Moment hierarchy for the spin-1/2 Heisenberg model on a bond-depleted simple cubic lattice, J = (1, 1, 1, 1)

Spins 1/2 sit on an infinite simple cubic lattice with 1/6 of its bonds removed. Its 3D cell has eight sites (A1, A2, B1 to B4, C1, C2), and B3(0,0,1) is B3 shifted by (0,0,1) cells. Each cell's 20 bonds form four symmetry classes:
class 1, J₁ = 1: A1–B1, A1–B2, A1–B3(0,0,1), A1–B4, A2–B1, A2–B2(1,−1,0), A2–B3(1,−1,1), A2–B4 (making one-dimensional strands)
class 2, J₂ = 1: B1–C1(0,0,1), B1–C2(1,−1,1), B2–C1, B2–C2, B3–C1, B3–C2, B4–C1, B4–C2(1,−1,0) (making one-dimensional strands)
class 3, J₃ = 1: A1–A2(−1,0,0), A1–A2(0,1,0) (making chains)
class 4, J₄ = 1: B1–B3(0,−1,1), B2–B4(−1,0,0) (making dimers)
H = Σ J Sᵢ·Sⱼ counts each bond once, with ħ = 1. Bound the ground-state energy per site, e.

Bounds and proved ranges are rounded outwards (lower ends down, upper ends up), and a tiny safety margin can shift even round values. Gaps and percentages come from the printed numbers.

Let c₁, c₂, c₃, c₄ be the means of ⟨S·S⟩ over each class. Then e = c₁ + c₂ + 0.25 c₃ + 0.25 c₄. Squares give a first bound. Their four-spin terms cancel by S×S = iS, and an unbonded pair is given its extreme S·S.
Let S be A1's spin, and L₁ the sum over B1, B2, B3(0,0,1), B4 and L₃ the sum over A2(−1,0,0), A2(0,1,0). For U = −4S − 0.5 L₁ − 0.5 L₃ + iS×(L₁ + L₃) and V = 2 + S·(L₁ + L₃),
  0 ≤ U†·U + V² = 16 + 14S·L₁ + 14S·L₃ + L₁² + 2L₁·L₃ + L₃².
On average S·L₁ = 4c₁, S·L₃ = 2c₃, L₁² ≤ 6, L₁·L₃ ≤ 2 and L₃² ≤ 2, so 56c₁ + 28c₃ ≥ −28.
Let S be B1's spin, and L₁ the sum over A1, A2, L₂ the sum over C1(0,0,1), C2(1,−1,1) and L₄ the spin of B3(0,−1,1). For U = −3.2 S − 0.4 L₁ − 0.5 L₂ − 0.4 L₄ + iS×(0.8 L₁ + L₂ + 0.8 L₄) and V = 1.6 + S·(0.8 L₁ + L₂ + 0.8 L₄),
  0 ≤ U†·U + V² = 10.24 + 8.96 S·L₁ + 10.8 S·L₂ + 8.96 S·L₄ + 0.64 L₁² + 1.6 L₁·L₂ + 1.28 L₁·L₄ + L₂² + 1.6 L₂·L₄ + 0.64 L₄².
On average S·L₁ = 2c₁, S·L₂ = 2c₂, S·L₄ = c₄, L₁² ≤ 2, L₁·L₂ ≤ 1, L₁·L₄ ≤ 0.5, L₂² ≤ 2, L₂·L₄ ≤ 0.5 and L₄² = 0.75, so 17.92 c₁ + 21.6 c₂ + 8.96 c₄ ≥ −17.04.
Let S be C1's spin, and L₂ the sum over B1(0,0,−1), B2, B3, B4. For U = −3S − 0.5 L₂ + iS×L₂ and V = 1.5 + S·L₂,
  0 ≤ U†·U + V² = 9 + 10S·L₂ + L₂².
On average S·L₂ = 4c₂ and L₂² ≤ 6, so 40c₂ ≥ −15.
Multiplying by 0.008929, 0.0279 and 0.009933 and adding gives e ≥ −0.87443 + R, with the remainder R = 0.000008 c₁ + 0.00004 c₂ − 0.00002 c₃ + 0.00002 c₄ (rounded away from zero). Since c₁ ≥ −3/4, c₂ ≥ −3/4, c₃ ≤ 1/4 and c₄ ≥ −3/4, R ≥ −0.00006. So e ≥ −0.8745.

Any state bounds e from above. These repeat a unit along the given cell vectors, perhaps with commuting or disjoint gates on top, so that interval arithmetic can evaluate them on the infinite lattice.
optimized unit | repeated by | e ≤
16 unentangled spins | (1,1,0) (1,−1,0) (0,0,1) | −0.625 + 10⁻⁶
16 spins with 40 commuting gates exp(−iθSᶻSᶻ), one a bond, in local axes | (1,1,0) (1,−1,0) (0,0,1) | −0.7607
one 16-site cluster | (1,1,0) (1,−1,0) (0,0,1) | −0.7107
one 16-site cluster joined by four 4-site gates | (1,1,0) (1,−1,0) (0,0,1) | −0.7512

The matrix ⟨P†Q⟩ over any list of operators is positive semidefinite in every state. A ground state averaged over symmetries keeps its energy, so entries can be equated under translations and 8 point operations, and many vanish or coincide by spin symmetries and time reversal. Optimizing over the remaining entries, or moments, is a semidefinite program, whose dual certificate is verified in interval arithmetic. Lists are centred on A1, B1 and C1, with 1 included, and reach is the sum of an operator's sites' distances from the centre, in bonds. For example, with A1, B1, A2(−1,0,0) as sites 0 to 2, the matrix's real part, summed over components, includes
P \ Q | S₀ | S₁ | S₂ | iS₀×S₁ | iS₀×S₂
S₀ | 3/4 | c₁ | c₃ | −c₁ | −c₃
S₁ | c₁ | 3/4 | ⟨S₁·S₂⟩ | c₁ | 0
S₂ | c₃ | ⟨S₁·S₂⟩ | 3/4 | 0 | c₃
iS₀×S₁ | −c₁ | c₁ | 0 | 3/8 − (1/2)c₁ | (1/2)⟨S₁·S₂⟩
iS₀×S₂ | −c₃ | 0 | c₃ | (1/2)⟨S₁·S₂⟩ | 3/8 − (1/2)c₃

rung | operators added (how many at each centre) | moments | e ≥ | relative gap to −0.7607 | uncertified c₁, c₂, c₃, c₄ | seconds
1 | Sᵢ to reach 1 (7+6+5) | 17 | −1.8751 | 146% | −0.75, −0.75, −0.75, −0.75 | <0.1
2 | Sᵢ to reach 2 (25+20+17) | 81 | −1.8751 | 146% | −0.75, −0.75, −0.75, −0.75 | <0.1
3 | Sᵢ·Sⱼ on bonds to reach 1 (6+5+4) | 81 | −1.2142 | 60% | −0.48, −0.50, −0.48, −0.47 | <0.1
4 | Sᵢ×Sⱼ on bonds to reach 3 (32+25+20) | 390 | −0.8529 | 12% | −0.33, −0.36, −0.32, −0.34 | 0.1
5 | rank-2 SᵢSⱼ on bonds to reach 1 (6+5+4) | 390 | −0.8529 | 12% | −0.33, −0.36, −0.32, −0.34 | 0.1
6 | products of spins two steps apart to reach 2 (99+72+54) | 1346 | −0.8203 | 7.8% | −0.31, −0.35, −0.30, −0.32 | 1
7 | three-spin products to reach 2 (60+40+24) | 1346 | −0.8191 | 7.7% | −0.31, −0.35, −0.30, −0.32 | 1
8 | Sᵢ to reach 3 (63+51+47); Sᵢ·Sⱼ on bonds to reach 3 (32+25+20); rank-2 SᵢSⱼ on bonds to reach 3 (32+25+20); three-spin products to reach 3 (164+120+88) | 3495 | −0.8103 | 6.5% | −0.31, −0.35, −0.30, −0.31 | 16
Rank 2 is the symmetric traceless part of the tensor product, and pairs two steps apart get all three products. Three-spin products live on connected triples, as Sᵢ(Sⱼ·Sₖ) and Sᵢ·(Sⱼ×Sₖ). The levels of a three-arm star require c₁ + 2c₃ ≥ −1.25, but rungs 1, 2 and 3 have −2.25, −2.25 and −1.44. Rung 4 has −0.97.

Starting from rung 7's −0.8191, each group of operators is either dropped or extended by one shell, and the extensions' gains were used to choose rung 8:
operators | e ≥ if dropped | next reach (how many) | moments | e ≥ if extended
Sᵢ | −0.8355 | 3 (63+51+47) | 2119 | −0.8122
Sᵢ·Sⱼ on bonds | −0.8191 | 3 (32+25+20) | 1730 | −0.8187
Sᵢ×Sⱼ on bonds | −0.8355 | not run | – | –
rank-2 SᵢSⱼ on bonds | −0.8191 | 3 (32+25+20) | 1730 | −0.8191
products of spins two steps apart | −0.8389 | not run | – | –
three-spin products | −0.8203 | 3 (164+120+88) | 1730 | −0.8137
Dropping products of spins two steps apart costs most, 0.0198 or 34% of that rung's gap. Of the extensions that were run, that of Sᵢ gains most, 0.0069 or 12% of that rung's gap. Adding Sᵢ·Sⱼ on bonds gained 0.6609 at first, but none of that is lost by dropping them now.

Rung 8 raises the −0.8745 worked out above to −0.8103, with a separate certificate that isn't printed. So −0.8103 ≤ e ≤ −0.7607, which is 0.1357 to 0.1853 below the unentangled state's −0.625. Quantum Monte Carlo on 1152 sites at temperature 1/40 gives an uncertified −0.7796 ± 0.0001, 62% of the way from the lower bound to the upper. Minimizing and maximizing a mean under rung 7 and e ≤ −0.7607 bounds it too.
symmetry-averaged mean | rung 8, uncertified | best trial state | proved range
c₁ | −0.312 | −0.295 | −0.366 to −0.191
c₂ | −0.345 | −0.318 | −0.371 to −0.255
c₃ | −0.300 | −0.289 | not run
c₄ | −0.313 | −0.302 | −0.521 to −0.050
S·S on A1–A2 (2 steps) | 0.217 | not run | ≥ −0.073
S·S on A1–C1 (2 steps) | 0.219 | not run | ≥ 0.048
S·S on A1–A1(1,0,0) (3 steps) | −0.209 | not run | −0.425 to 0.169
S·S on A1–C2(1,0,0) (3 steps) | −0.208 | not run | not run
S·S on A1–B1(1,0,0) (4 steps) | 0.214 | not run | not run

At other values of J₂, rung 7 and a state with commuting gates, its repeating unit and angles chosen afresh for each row, give these bounds, beside the rung's uncertified means:
J₂ | e ≥ | e ≤ | relative gap | c₁ | c₂ | c₃ | c₄ | S·S on A1–A2
0.25 | −0.5699 | −0.5350 | 6.5% | −0.33 | −0.28 | −0.28 | −0.41 | 0.21
0.5 | −0.6478 | −0.6062 | 6.9% | −0.32 | −0.33 | −0.29 | −0.36 | 0.22
0.75 | −0.7323 | −0.6821 | 7.4% | −0.32 | −0.34 | −0.30 | −0.33 | 0.22
1.25 | −0.9072 | −0.8411 | 7.9% | −0.31 | −0.35 | −0.31 | −0.30 | 0.22
1.5 | −0.9960 | −0.9226 | 8.0% | −0.31 | −0.36 | −0.31 | −0.29 | 0.22
2 | −1.1753 | −1.0879 | 8.0% | −0.31 | −0.36 | −0.32 | −0.28 | 0.22